A lower bound on the ³P energy of Se³⁰⁺ from three moments of the distance between electrons

In Se³⁰⁺, N = 4 electrons move around a fixed nucleus of charge Z = 34. In atomic units their nonrelativistic Hamiltonian is H = Σ h_i + Σ 1/r_ij, with h = −½∇² − Z/r and the second sum over the 6 pairs. We bound E, the lowest energy with total spin S = 1, orbital angular momentum L = 1 and even parity, in the continuum and not just in a basis set. H conserves those and the z components of S and L, so we fix them all. States and levels of H always mean those of this sector. Working is shown rounded, but the final bounds have been verified in interval arithmetic from the exact integrals. Bounds on E are rounded outwards, and the windows between them come from the printed numbers. Some other working uses unrounded values, so its last digits may not match, and a number printed as zero may only be small.

Shells and pairs
The levels of h are −Z²/2n², which is −578 for the K shell (1s) and −144.5 for the L shell (2s and 2p). Call everything orthogonal to them external, or X. There h ≥ −Z²/18 = −64.2. The lowest occupation of the shells is K²L², with a one-electron energy of −(5/4)Z² = −1445. Its only ³P term comes from the configuration 1s² 2p².

The mean of any function of r₁₂ in a pair state is a combination of the direct and exchange radial integrals F^k and G^k of its k-th Legendre component. For Z = 1 these are:
integral | r₁₂ | 1/r₁₂ | 1/r₁₂²
F⁰(1s,1s) | 35/16 | 5/8 | 2/3
F⁰(1s,2s) | 1007/162 | 17/81 | 0.09007
G⁰(1s,2s) | −896/19683 | 16/729 | 512/10935
F⁰(1s,2p) | 2549/486 | 59/243 | 0.08833
G¹(1s,2p) | −896/2187 | 112/2187 | 256/3645
F⁰(2p,2p) | 1815/256 | 93/512 | 11/210
F²(2p,2p) | −165/256 | 45/512 | 2/21

They scale as 1/Z, Z and Z². Here are the pair states at Z = 34, with the mean number of pairs that the ³P term has in each.
pair | number | integrals | ⟨r₁₂⟩ | ⟨1/r₁₂⟩ | ⟨1/r₁₂²⟩
1s² ¹S | 1 | F⁰ | 0.06434 | 21.25 | 770.7
1s2s ¹S | 0 | F⁰ + G⁰ | 0.1815 | 7.882 | 158.2
1s2s ³S | 0 | F⁰ − G⁰ | 0.1842 | 6.390 | 49.99
1s2p ¹P° | 1 | F⁰ + (1/3)G¹ | 0.1502 | 8.836 | 129.2
1s2p ³P° | 3 | F⁰ − (1/3)G¹ | 0.1583 | 7.675 | 75.05
2p² ³P | 1 | F⁰ − (1/5)F² | 0.2123 | 5.578 | 38.53

The upper bound
Summed over the pairs, the repulsion is 21.25 + 8.836 + 3·7.675 + 5.578 = 58.7, so the hydrogenic state has the energy −1386.3. With Z − q in place of Z in its orbitals, it has −(5/4)(Z² − q²) + 1.726(Z − q). That is least at q = 0.690, and gives E ≤ −1386.9. Hydrogenic orbitals with the separate charges 33.6 for 1s and 32 for 2p give E ≤ −1387.4.

A first lower bound
Bazley's inequality says that 1/r₁₂ ≥ Π(Π r₁₂ Π)⁻¹Π for any projector Π on pair states. For each pair we may choose Π according to where the other electrons are, since that commutes with everything that acts on the pair. Take Π to project on the KK, KL or LL pair states, whichever makes the number of K electrons 2. The resulting Hamiltonian conserves the occupation of the shells. With two K electrons, each pair within the K and L shells keeps a repulsion of 1/⟨r₁₂⟩. All other pairs keep nothing.

In K²L² the repulsion kept is 15.54 + 6.656 + 3·6.318 + 4.710 = 45.9, which gives an energy of −1399.1. In K²LX, the K and L electrons must have spin 1/2. Of such terms, 1s² 2s ²S keeps the least repulsion, 15.54 + (1/2)·5.510 + (3/2)·5.430 = 26.4. In the same way, each other occupation that occurs in the sector has a floor under its energy.
occupation | one-electron energy ≥ | lowest term | repulsion kept | floor
K²LX | −1364.7 | 1s² 2s ²S | 26.4 | −1338.3
K²X² | −1284.4 | 1s² ¹S | 15.5 | −1268.9
KL³ | −1011.5 | – | 0 | −1011.5
KL²X | −931.2 | – | 0 | −931.2
KLX² | −850.9 | – | 0 | −850.9
L⁴ | −578.0 | – | 0 | −578.0
L³X | −497.7 | – | 0 | −497.7
L²X² | −417.4 | – | 0 | −417.4
Of the remaining occupations that symmetry doesn't rule out, KX³ has the lowest floor, −770.7.
Every floor is higher, so E ≥ −1399.2.

Spending the spare energy
The other occupations have energy to spare, and we can trade it for more repulsion in the lowest one. Write V = 1/r₁₂, W = Π(Π r₁₂ Π)⁻¹Π and Q = 1 − Π. Bazley's inequality loses Δ = ΠVΠ − W. For any operator Y, expanding (1 − r₁₂Y)†V(1 − r₁₂Y) ≥ 0 gives V ≥ Y + Y† − Y†r₁₂Y. With Y = (1 − τ)W + τVΠ, that is V ≥ ΠVΠ − (1 − τ)²Δ + τ(QVΠ + ΠVQ). The last term takes the pair out of Π, and we remove it by completing a square with any κ > 0:
V ≥ ΠVΠ − (1 − τ)²Δ − τ²σ²/κ − κQ, where σ² = ΠV²Π − (ΠVΠ)².
The best τ is Δκ/(Δκ + σ²), which recovers τΔ. In return, a pair that is outside Π now attracts with strength κ. We use this only where the other electrons' shells are those of K²L² less a pair in Π, with its own κ and τ for KK, KL and LL pairs, and keep Bazley's inequality elsewhere.

For example, 1s2p ³P° has Δ = 7.675 − 1/0.1583 = 1.36 and σ² = 75.05 − 7.675² = 16.1. For small κ a class of pairs recovers about κΔ²/σ². Summed over the pairs:
pairs | Δ | σ² | Δ²/σ²
KK | 5.71 | 319 | 0.10
KL | 6.25 | 99.5 | 0.39
LL | 0.868 | 7.42 | 0.10

Each other occupation pays for every pair whose removal leaves the same shells as removing a pair from K²L². Its spare energy, the height of its floor above −1399.1, has to cover both that payment and the gain in the bound.
occupation | spare energy | payment
K²LX | 60.9 | 2κ_KL + κ_LL
K²X² | 130.2 | κ_LL
KL³ | 387.6 | 3κ_KK + 3κ_KL
KL²X | 467.9 | κ_KK + 2κ_KL
KLX² | 548.2 | κ_KL
L⁴ | 821.1 | 6κ_KK
L³X | 901.4 | 3κ_KK
L²X² | 981.7 | κ_KK

The occupation with the least to spare for each payment is K²LX. A unit of its spare energy buys at first 0.39/2 = 0.20 from KL pairs or 0.10 from LL pairs. It pays nothing for KK pairs, so only the other occupations limit κ_KK. We optimize the prices in several forms, to two digits, and note which occupation has the least left over.
form | κ_KK | κ_KL | κ_LL | least left over | gain
all equal | 18 | 18 | 18 | K²LX | 5.3
only KK pairs | 120 | 0 | 0 | KL³ | 3.9
only KK and KL pairs | 100 | 26 | 0 | K²LX | 7.5
only KK and LL pairs | 120 | 0 | 56 | K²LX | 4.6
all free | 100 | 22 | 8 | K²LX | 7.7

The proof
KK pairs: σ²/κ is 319/100 = 3.19, so take τ = 0.64 ≈ 5.71/(5.71 + 3.19). The loss is 0.36²·5.71 + 0.64²·3.19 = 2.05.
KL pairs: σ²/κ is 99.5/22 = 4.52, so take τ = 0.58 ≈ 6.25/(6.25 + 4.52). The loss is 0.42²·6.25 + 0.58²·4.52 = 2.62.
LL pairs: σ²/κ is 7.42/8 = 0.927, so take τ = 0.48 ≈ 0.868/(0.868 + 0.927). The loss is 0.52²·0.868 + 0.48²·0.927 = 0.448.
So K²L² keeps a repulsion of 58.7 − 5.1 = 53.6, for an energy of −1391.4. After paying, the lowest other floors are −1338.3 − 2·22 − 8 = −1390.3 for K²LX, −1011.5 − 3·100 − 3·22 = −1377.5 for KL³ and −1268.9 − 8 = −1276.9 for K²X².

Result
−1391.5 ≤ E ≤ −1387.4. The window of 4.1 is 7.0% of the hydrogenic state's repulsion, where Bazley's inequality alone left 11.8. For comparison, we try the hydrogenic states of four other terms, each at its best q. Only 1s² 2s² with 1s² 2p² ¹S comes out below our window. It has a repulsion of 1.559Z, so with q = 0.624 its energy is at most −1392.4. That proves that the lowest ³P state lies at least 0.9 above the lowest ¹S state.